Heat-bath dynamics of the Blume–Emery–Griffiths chain

Each site of an infinite chain has a spin +, 0 or −. A configuration's weight has a factor 4 for each bond ++ or −−, 1/2 for each bond +− or −+ and 1/2 for each spin 0. At rate 1 each site is redrawn given all the others. Bound the generator's gap Δ in equilibrium.

All bounds are rounded outwards (lower ones down, upper ones up). The percentage width comes from the printed bounds, as does the factor after “at least”, which is rounded down.

Minus the generator is H = Σhᵢ, with projectors hᵢ = 1 − (conditional average over site i). In each context, with a dot for that site, the odds of +:0:− are
64:2:1 in +·+
8:1:1 in +·0 0·+
4:1:4 in +·− −·+
2:1:2 in 0·0
1:1:8 in 0·− −·0
1:2:64 in −·−

Path coupling gives Δ ≥ κ if a one-site difference between two copies always heals faster, by κ, than it spreads. The difference heals at rate 1, and spreads at the total variation by which it shifts a neighbour's law. When the site beyond is +, 0, −, that is:
difference | either side | worst total
+/0 | 52/335, 2/5, 16/45 | 4/5
+/− | 308/603, 7/10, 308/603 | 7/5
0/− | 16/45, 2/5, 52/335 | 4/5
So κ = 1 − 7/5 = −2/5, which fails.

On 2 free sites (in parentheses) between fixed ones, the nonzero blocks of H are
+(++,+0,+−,0+,00,0−,−+,−0,−−)+ (and 1 more with this spectrum): characteristic polynomial x(x − 2)⁴(6030x² − 9047x + 3157)(6030x² − 15073x + 9183), eigenvalues 0, 0.552, 0.948, 1.05, 1.45, …
+(++,+0,+−,0+,00,0−,−+,−0,−−)0 (and 3 more with this spectrum): eigenvalues 0, 0.428, 0.930, 1.07, 1.57, …
+(++,+0,+−,0+,00,0−,−+,−0,−−)− (and 1 more with this spectrum): characteristic polynomial x(x − 2)⁴(6030x² − 9403x + 3233)(6030x² − 14717x + 8547), eigenvalues 0, 0.512, 0.952, 1.05, 1.49, …
0(++,+0,+−,0+,00,0−,−+,−0,−−)0: [[4,−1,−1,−1,0,0,−1,0,0], [−8,15,−1,0,−2,0,0,−4,0], [−8,−1,18,0,0,−1,0,0,−8], [−8,0,0,15,−2,−4,−1,0,0], [0,−4,0,−4,16,−4,0,−4,0], [0,0,−1,−4,−2,15,0,0,−8], [−8,0,0,−1,0,0,18,−1,−8], [0,−4,0,0,−2,0,−1,15,−8], [0,0,−1,0,0,−1,−1,−1,4]]/10, eigenvalues 0, 3/10, 9/10, 11/10, 17/10, …

The transfer matrix on +, 0, − is [[8,1,1], [2,1,2], [1,1,8]]/2. From (2x − 7)(4x² − 20x + 5) = 0 its top eigenvalue is (5 + 2√5)/2, with left vector (1, 0.2361, 1) and right (1, 0.4721, 1). Unrounded, these give P(++) = 0.4000, P(+0) = 0.0236, P(+−) = 0.0500, P(0+) = 0.0236, P(00) = 0.0056, P(0−) = 0.0236, P(−+) = 0.0500, P(−0) = 0.0236, P(−−) = 0.4000.

Upper bounds. A test function Σₓe^(ikx)uₓ gives Δ ≤ f/S, its Dirichlet form over its variance, per site. Below, [w] is 1 where the string w occurs and 0 elsewhere. For u = spin at k = 0, f sums probability × rate × |change|² over one direction of each move that contributes: +(0→+)+ 0.0106 × 64/67 × 1; +(0→+)0 0.00249 × 4/5 × 1; +(0→+)− 0.0106 × 4/9 × 1; +(−→+)+ 0.00528 × 64/67 × 4; +(−→+)0 0.00249 × 4/5 × 4; +(−→+)− 0.0422 × 4/9 × 4; +(−→0)+ 0.00528 × 2/67 × 1; +(−→0)0 0.00249 × 1/10 × 1; +(−→0)− 0.0422 × 1/9 × 1; 0(0→+)+ 0.00249 × 4/5 × 1; 0(0→+)0 0.000588 × 2/5 × 1; 0(0→+)− 0.00249 × 1/10 × 1; 0(−→+)+ 0.00249 × 4/5 × 4; 0(−→+)0 0.00118 × 2/5 × 4; 0(−→+)− 0.0199 × 1/10 × 4; 0(−→0)+ 0.00249 × 1/10 × 1; 0(−→0)0 0.00118 × 1/5 × 1; 0(−→0)− 0.0199 × 1/10 × 1; −(0→+)+ 0.0106 × 4/9 × 1; −(0→+)0 0.00249 × 1/10 × 1; −(0→+)− 0.0106 × 1/67 × 1; −(−→+)+ 0.0422 × 4/9 × 4; −(−→+)0 0.0199 × 1/10 × 4; −(−→+)− 0.338 × 1/67 × 4; −(−→0)+ 0.0422 × 1/9 × 1; −(−→0)0 0.0199 × 1/10 × 1; −(−→0)− 0.338 × 2/67 × 1. S is the Fourier sum of the covariances at all distances, and both come from unrounded values. The best few distinct bounds from each length of string, with k the best multiple of π/2 or π/3 for each u:
u | mean | covariance at distance 0, 1, … | k | S | f | Δ ≤
spin | 0 | 0.947, 0.700, 0.517 | 0 | 6.31 | 0.273 | 0.0433
[+] | 0.474 | 0.249, 0.176, 0.129 | 0 | 1.59 | 0.0804 | 0.0506
[0] | 0.0528 | 0.0500, 0.00279, 0.000155 | 0 | 0.0559 | 0.0487 | 0.872
[+] − [0] | 0.421 | 0.349, 0.181, 0.130 | 0 | 1.70 | 0.178 | 0.105
[++] | 0.400 | 0.240, 0.178, 0.125 | 0 | 1.5533 | 0.11540 | 0.0743
[+−] | 0.0500 | 0.0475, −0.00250, −0.00194 | π/3 | 0.04919 | 0.04304 | 0.875
[+++] | 0.338 | 0.224, 0.171, 0.127 | 0 | 1.50 | 0.160 | 0.107
[++−] | 0.0422 | 0.0404, −0.00178, −0.00178 | π/3 | 0.04261 | 0.03865 | 0.908
Optimizing u on 2, 3, 4, 5 sites (6, 18, 54, 162 parameters, 0.2 s) gives Δ ≤ 0.0429, 0.0425, 0.0424, 0.0424 at k = 0.

Lower bounds. Let εₘ be the least nonzero level of m consecutive terms with the worst fixed boundary. Terms more than 1 apart commute, so their products are ≥ 0, and ‖h‖ ≤ 1. Squaring the block and adding its translates, as Knabe did, then gives Δ ≥ (mεₘ − 1)/(m − 1), which no length below makes positive. More flexibly, a semidefinite program makes Σᵢⱼhᵢhⱼ/(m − |i − j|) − γΣhᵢ/m + Y⊗1 − 1⊗Y ≥ 0 on the block, where Y acts on the excited states of m − 1 terms, within each class of strings that they connect. Over all translates Y cancels and only distant products are missing, so H² ≥ γH and Δ ≥ γ.
m | largest matrix | εₘ ≥ | that boundary | unknowns in Y | γ | seconds
2 | 9 | 3/10 | 0…0 | 27 | 0.0153 | 0.05
3 | 27 | 0.1702 | 0…0 | 324 | 0.0372 | 0.2
4 | 81 | 0.1238 | 0…0 | 3159 | 0.0408 | 9
5 | 243 | 0.1007 | 0…0 | – | not run | 0.4

What mattered at m = 3. Each version of that inequality is limited by a worst block state (uncertified), whose products at distance 0, 1, … add up to about the best γ, in units of its energy. With Y = 0 it has 25, 50, 25% of its energy on successive terms, whereas Y forces equal shares.
version | % of its energy in the leading contexts | products by distance | γ
Y = 0 | +·0: 14.5, 0·+: 14.5, 0·−: 14.5, −·0: 14.5, the rest: 42.0 | 1.000, −1.247, 0.010 | none
no products beyond distance 1 | +·−: 20, −·+: 20, +·+: 18, −·−: 18, the rest: 24 | 1.0000, −0.9793 | 0.0206
full | +·−: 39, −·+: 39, +·+: 4, −·−: 4, the rest: 14 | 1.0000, −0.9640, 0.0012 | 0.0372

So 0.0408 ≤ Δ ≤ 0.0424, a width of 3.8% of the upper bound. The level ε₅ exceeds Δ by a factor of at least 2.3.